Borromean windows of AAAAAA and its parts, in Morse wells

Particles move in the three-dimensional continuum at zero total momentum, with H = Σkᵢpᵢ² + gΣxᵢⱼ v(rᵢⱼ), p = −i∇ and v(r) = 2 exp(−2r) − exp(−r). Here k = ħ²/2m is 1/2 for A, and x is 1 for AA. Like particles are bosons. For AAA, AAAA, AAAAA and AAAAAA, numbered as written, bound the critical g above which H has negative spectrum. Which can be bound while none of their parts is?

Bounds are rounded outwards (lower ones down, upper ones up), which can only narrow a proved window. The table's ratios come from the printed bounds, and are also rounded outwards.

Counting nodes at zero energy shows that p² + gv first binds at g₀ ∈ [2.3818, 2.3819]. So a pair binds at g₀(kᵢ + kⱼ)/x, which is in [2.381, 2.382] for AA.
If the kinetic energy T is at least Σaᵢⱼpᵢⱼ², with each pᵢⱼ conjugate to rᵢⱼ, then H ≥ 0 for g ≤ g₀ min(a/x). The naive shares (kᵢ + kⱼ)/(number of bodies − 1) drop each pair's overall motion, and Hall and Post's (kᵢ + kⱼ)(mᵢ + mⱼ)/Σm do not. Shares and their equations are exact rationals, used unrounded, and decimals of a/x are rounded down. In the other direction, a trial state has negative energy above g = ⟨T⟩/⟨−Σxv⟩.

AAA. For AA, the naive a/x = 1/2 gives 1.190, and Hall and Post's 2/3 gives 1.587.

AAAA. For AA, the naive a/x = 1/3 gives 0.793, and Hall and Post's 1/2 gives 1.190.

AAAAA. For AA, the naive a/x = 1/4 gives 0.595, and Hall and Post's 2/5 gives 0.952.

AAAAAA. For AA, the naive a/x = 1/5 gives 0.476, and Hall and Post's 1/3 gives 0.793.

Sums of correlated Gaussians (their number and time in brackets) give upper bounds. The last column is the critical g relative to the g at which one of the cluster's pairs first binds, so it is at most 1.
cluster | critical g ≥ | ≤, small basis | ≤, large basis | ratio
AAA | 1.587 | 1.899 (8, 0.5 s) | 1.894 (32, 6.0 s) | [0.666, 0.796]
AAAA | 1.190 | 1.512 (6, 1.8 s) | 1.508 (28, 39 s) | [0.499, 0.634]
AAAAA | 0.952 | 1.247 (5, 13 s) | 1.242 (12, 73 s) | [0.399, 0.522]
AAAAAA | 0.793 | 1.057 (4, 85 s) | 1.054 (7, 188 s) | [0.332, 0.443]
AAA is bound with no bound part for 1.894 < g ≤ 2.381. AAAA is bound with no bound part for 1.508 < g ≤ 1.587. AAAAA has negative spectrum before any pair does, but AAAA is only excluded up to 1.190, so which of them binds first is undecided. AAAAAA has negative spectrum before any pair does, but AAAAA is only excluded up to 0.952, so which of them binds first is undecided.